Ground-state bootstrap of a circuit of five Josephson junctions on four islands

Superconducting islands 1, 2, 3 and 4 and the ground, 0, are joined by the junctions 1–0 (area 2), 1–3 (area 0.5), 1–4, 2–0 and 2–3. A junction of the default area, 1, has capacitance C and Josephson energy 10, in units of e²/2C. A further capacitance 2C joins 2–4. H = 4nᵀc⁻¹n + V, where c is the capacitance matrix in units of C, nⱼ = −i ∂/∂φⱼ counts Cooper pairs, with no cut-off, and
  V = −20 cos φ₁ − 10 cos φ₂ − 10 cos(φ₁ − φ₄) − 5 cos(φ₁ − φ₃) − 10 cos(φ₂ − φ₃).
Bound the ground energy E₀ on both sides.

Bounds, including derived ones, are rounded outwards (lower ones down, upper ones up). Gaps and growth factors come from the printed numbers.

Here c = [3.5, 0, −0.5, −1; 0, 4, −1, −2; −0.5, −1, 1.5, 0; −1, −2, 0, 3], so the charging energy is (24n₁² + 24n₁n₂ + 32n₁n₃ + 32n₁n₄ + 36n₂² + 56n₂n₃ + 56n₂n₄ + 64n₃² + 48n₃n₄ + 44n₄²)/15. The ground state is invariant under (φ₁, φ₂, φ₃, φ₄) → (−φ₁, −φ₂, −φ₃, −φ₄). For an angle θ, write i[H, θ] = 2κm with [θ, m] = i, and V′ = i[m, V]. The stationarity of m sin tθ is the recursion 2κt⟨m cos tθ m⟩ = ⟨V′ sin tθ⟩ − ½κt³⟨cos tθ⟩. For instance, at t = 1:
  θ = φ₁: κ = 1.6, m = (6n₁ + 3n₂ + 4n₃ + 4n₄)/6, V′ = (60 sin φ₁ + 15 sin φ₂ + 10 sin(φ₁ − φ₄) + 5 sin(φ₁ − φ₃) − 5 sin(φ₂ − φ₃))/3
    ⟨m cos θ m⟩ = (300 − 24⟨cos φ₁⟩ + 25⟨cos φ₃⟩ + 50⟨cos φ₄⟩ − 300⟨cos 2φ₁⟩ − 75⟨cos(φ₁ + φ₂)⟩ + 75⟨cos(φ₁ − φ₂)⟩ − 50⟨cos(2φ₁ − φ₄)⟩ − 25⟨cos(2φ₁ − φ₃)⟩ + 25⟨cos(φ₁ + φ₂ − φ₃)⟩ − 25⟨cos(φ₁ − φ₂ + φ₃)⟩)/96
  θ = φ₁ − φ₄: κ = 2.4, m = (2n₁ − 4n₂ − 2n₃ − 7n₄)/9, V′ = (40 sin φ₁ − 40 sin φ₂ + 90 sin(φ₁ − φ₄) + 20 sin(φ₁ − φ₃) − 20 sin(φ₂ − φ₃))/9
    ⟨m cos θ m⟩ = (225 + 100⟨cos φ₄⟩ − 54⟨cos(φ₁ − φ₄)⟩ + 50⟨cos(φ₃ − φ₄)⟩ − 100⟨cos(2φ₁ − φ₄)⟩ + 100⟨cos(φ₁ + φ₂ − φ₄)⟩ − 100⟨cos(φ₁ − φ₂ − φ₄)⟩ − 225⟨cos(2φ₁ − 2φ₄)⟩ − 50⟨cos(2φ₁ − φ₃ − φ₄)⟩ + 50⟨cos(φ₁ + φ₂ − φ₃ − φ₄)⟩ − 50⟨cos(φ₁ − φ₂ + φ₃ − φ₄)⟩)/216

For a real periodic F, H is the local energy ε = (H exp F)/exp F plus a positive form in the operators ∂ⱼ − ∂ⱼF. Take
  F = 2.2 cos φ₁ + 1.1 cos φ₂ + 1.1 cos(φ₁ − φ₄) + 0.5 cos(φ₁ − φ₃) + 1.1 cos(φ₂ − φ₃)
  ∂₁F = −2.2 sin φ₁ − 1.1 sin(φ₁ − φ₄) − 0.5 sin(φ₁ − φ₃)
  ∂₂F = −1.1 sin φ₂ − 1.1 sin(φ₂ − φ₃)
  ∂₃F = 0.5 sin(φ₁ − φ₃) + 1.1 sin(φ₂ − φ₃)
  ∂₄F = 1.1 sin(φ₁ − φ₄)
  ε = (−6763 − 12360 cos φ₁ − 5520 cos φ₂ − 924 cos φ₃ − 968 cos φ₄ + 2904 cos 2φ₁ + 1452 cos(φ₁ + φ₂) − 5520 cos(φ₁ − φ₄) − 2350 cos(φ₁ − φ₃) − 2332 cos(φ₁ − φ₂) + 1089 cos 2φ₂ − 5080 cos(φ₂ − φ₃) − 440 cos(φ₃ − φ₄) + 968 cos(2φ₁ − φ₄) + 440 cos(2φ₁ − φ₃) − 968 cos(φ₁ + φ₂ − φ₄) − 924 cos(φ₁ + φ₂ − φ₃) + 484 cos(φ₁ − φ₂ + φ₃) + 968 cos(φ₁ − φ₂ − φ₄) + 440 cos(φ₁ − φ₂ − φ₃) + 484 cos(2φ₂ − φ₃) + 1089 cos(2φ₁ − 2φ₄) + 440 cos(2φ₁ − φ₃ − φ₄) + 350 cos(2φ₁ − 2φ₃) − 484 cos(φ₁ + φ₂ − φ₃ − φ₄) + 880 cos(φ₁ + φ₂ − 2φ₃) + 484 cos(φ₁ − φ₂ + φ₃ − φ₄) + 1331 cos(2φ₂ − 2φ₃))/750
A sum of squares proves ε ≥ −42.3, so E₀ ≥ −42.3.

At level L, an operator O combines products of up to L of V's exponentials, and of up to L − 1 with one nⱼ. Every state has ⟨O†O⟩ ≥ 0, and the ground state is stationary and has ⟨O†[H, O]⟩ ≥ 0 too. The least and greatest ⟨H⟩ that they allow bound E₀, by exactly checked semidefinite duals. The gap is from the lower bound to the best trial energy, relative to the zero-point energy, E₀ − min V ≈ 14.8.

L | operators | lower, from ⟨O†O⟩ alone | lower | upper | gap | seconds
1 | 15 | −41.2 | −41.07 | none | 0.059 | 0.2
2 | 99 | −40.227 | −40.2019 | −36.8 | 6.1×10⁻⁴ | 120

Trial states give E₀ ≤ −36.5 (a product state) and E₀ ≤ −40.1928 (all |nⱼ| ≤ 9). With constraints left out at level 2:

restriction | lower | distance from the best trial energy grows by
only multiples of one term's angle | −40.207 | ×1.6
no product of two exponentials | −40.255 | ×6.8
no new operator uses φ₂ | −40.218 | ×2.8

The constraints bound other means too. The last two columns are uncertified.

mean of | certified at level 2, with ⟨H⟩ ≤ the trial energy | an optimum of ⟨O†O⟩ ≥ 0 at level 1 | product state
cos φ₁ | [0.90636, 0.90693] | 0.91 | 0.92
cos(φ₁ − φ₃) | [0.7813, 0.7836] | 0.79 | 0.74

With a flux phase of π on junction 2–3 instead, level 2 and a trial state put E₀ in [−33.528, −33.504], higher by at least 6.66. The harmonic approximation min V + ½Σω, with min V ≈ −55 and ω ≈ 4, 8.94, 8.94, 8.94, gives −39.59, which is provably too high.